Stability against breakup of d μ⁺ μ⁻ μ⁻

Four point charges move in continuous three-dimensional space, with H = Σ pᵢ²/2mᵢ + Σᵢ<ⱼ qᵢqⱼ/rᵢⱼ and ħ = 1. Particles 1 to 4 are d, μ⁺, μ⁻, μ⁻, with charges +1, +1, −1, −1 and masses 17.75, 1, 1, 1 in muon masses, so that energies are in muonic hartree. Only Coulomb forces act, and nothing decays. E is the bottom of the spectrum, at zero total momentum, with identical particles symmetric in space. Labels such as 13 name groups of particles. Is there a bound state, and by how much?

All bounds are rounded outwards (lower ones down, upper ones up), with T and the required −V rounded up. Percentages come from the printed numbers and, except the first trial function's, are rounded down.

By the HVZ theorem the continuum starts at the lowest breakup into two fragments. A trial energy proves binding only against lower bounds on those. A fragment with no attraction counts as 0, and a pair with attraction −g/r and ν = 1/mᵢ + 1/mⱼ has −g²/(2ν). Triples are bounded below by a verified local energy (Barta) or by their pairs. Upper bounds come from Gaussians or from their own breakups. Rounded outwards:
13 (d μ⁻), 14: g = 1, ν = 1/17.75 + 1, energy [−0.47334, −0.47333]
23 (μ⁺ μ⁻), 24: g = 1, ν = 2, energy −0.25
123 (d μ⁺ μ⁻), 124: [−0.47410, −0.47333], not shown to be below its pair 13
134 (d μ⁻ μ⁻): [−0.50065, −0.49809], at least 5.2% below its pair 13
234 (μ⁺ μ⁻ μ⁻): [−0.26380, −0.26200], at least 4.8% below its pair 23

The breakups, up to symmetry, are:
fragments | their charges | energy
13 + 24 | 0, 0 | [−0.72334, −0.72333]
134 + 2 | −1, +1 | [−0.50065, −0.49809]
123 + 4 | +1, −1 | [−0.47410, −0.47333]
234 + 1 | −1, +1 | [−0.26380, −0.26200]
12 + 34 | +2, −2 | 0
The lowest is 13 + 24.

A first trial function is exp(−Σ aᵢⱼrᵢⱼ²), with a₁₃ = a₁₄ = 0.11, a₂₃ = a₂₄ = 0.029 and the rest zero. Its kinetic energy is (3/2)Σaν ≈ (3/2)(2 × 0.11 × 1.056 + 2 × 0.029 × 2) ≈ 0.522. Each ⟨1/r⟩ is √(8/(πΩ)), where Ω is the pair's resistance in a network of conductances aᵢⱼ: Ω₁₂ = 21.79, Ω₁₃ = Ω₁₄ = 8.143, Ω₂₃ = Ω₂₄ = 20.84, Ω₃₄ = 14.39. The potential energy is 0.3419 − 2 × 0.5592 − 2 × 0.3496 + 0.4207 ≈ −1.055. The total, about −0.533, is 26% short of −0.72334.

Sums of such Gaussians, symmetrized and with every aᵢⱼ locally optimized as a random search adds terms, under a growing cap on their widths, give in ball arithmetic the upper bounds U. Margins are relative, and rounded down.
Gaussians | U | margin below −0.72334 | seconds
1 | −0.625 | −13.6% | 0.04
3 | −0.713 | −1.43% | 0.2
8 | −0.744 | 2.85% | 0.5
20 | −0.75537 | 4.42% | 2.1
60 | −0.75753 | 4.72% | 5.6
200 | −0.75770 | 4.75% | 21

U first passes −0.72334 with eight Gaussians. The system is bound, by at least 0.0343. A separate splitting of H into triples gives E ≥ −0.8681, so the binding energy is at most 0.145.

In the last trial state (⟨1/r⟩ is rounded so as to raise the energy, and ⟨r⟩ is uncertified):
pairs | qᵢqⱼ | ⟨1/r⟩ | ⟨r⟩ | ⟨r⟩ of the pair alone
12 | +1 | 0.33208 | 3.85 | –
13, 14 | −1 | 0.68637 | 2.48 | 1.58
23, 24 | −1 | 0.41203 | 3.57 | 3.00
34 | +1 | 0.34934 | 3.80 | –
Its potential energy is thus V ≤ −1.5153, and its kinetic energy is found to be T ≤ 0.52169/m₁ + 0.13521/m₂ + 0.29656/m₃ + 0.29656/m₄. For other masses the same state, best dilated, gives E ≤ −V²/(4T). That proves binding if it's below each breakup whose fragments don't have opposite charges, since a 1/r tail binds any that do. For example:
change | T | E ≤ | those breakups ≥ | verdict
m₁ × 0.8 | 0.76507 | −0.7503 | −0.7172 (13 + 24) | bound
m₁ × 1.25 | 0.75185 | −0.7634 | −0.7285 (13 + 24) | bound
m₂ × 0.8 | 0.79153 | −0.7252 | −0.6956 (13 + 24) | bound
m₂ × 1.25 | 0.73068 | −0.7856 | −0.7512 (13 + 24) | bound
m₃ × 0.8 | 0.83187 | −0.6900 | −0.6956 (14 + 23) | undecided
m₃ × 1.25 | 0.69841 | −0.8219 | −0.8339 (13 + 24) | undecided
m₃ and m₄ × 0.8 | 0.90601 | −0.6335 | −0.6050 (13 + 24) | bound
m₃ and m₄ × 1.25 | 0.63910 | −0.8981 | −0.8617 (13 + 24) | bound
At the original masses it's enough that −V ≥ 1.4807 > √(4 × 0.75773 × 0.72334). The repulsions add up to at most 0.6815 and can only raise thresholds, so they could all be 5.0% stronger.

Suppose that only one level of the trial state's symmetry lay below ρ = −0.72334, which isn't proved. With the state's variance of 0.0116 and ρ − U ≥ 0.0343, Temple's inequality would give E ≥ −0.7577070 − 0.0116/0.0343 ≥ −1.096, no better than −0.8681. A further calculation, which weights the residual by the inverse kinetic energy (Lehmann and Goerisch), would give −0.758083. Without the hypothesis, this shows only that some level lies between that value and ρ.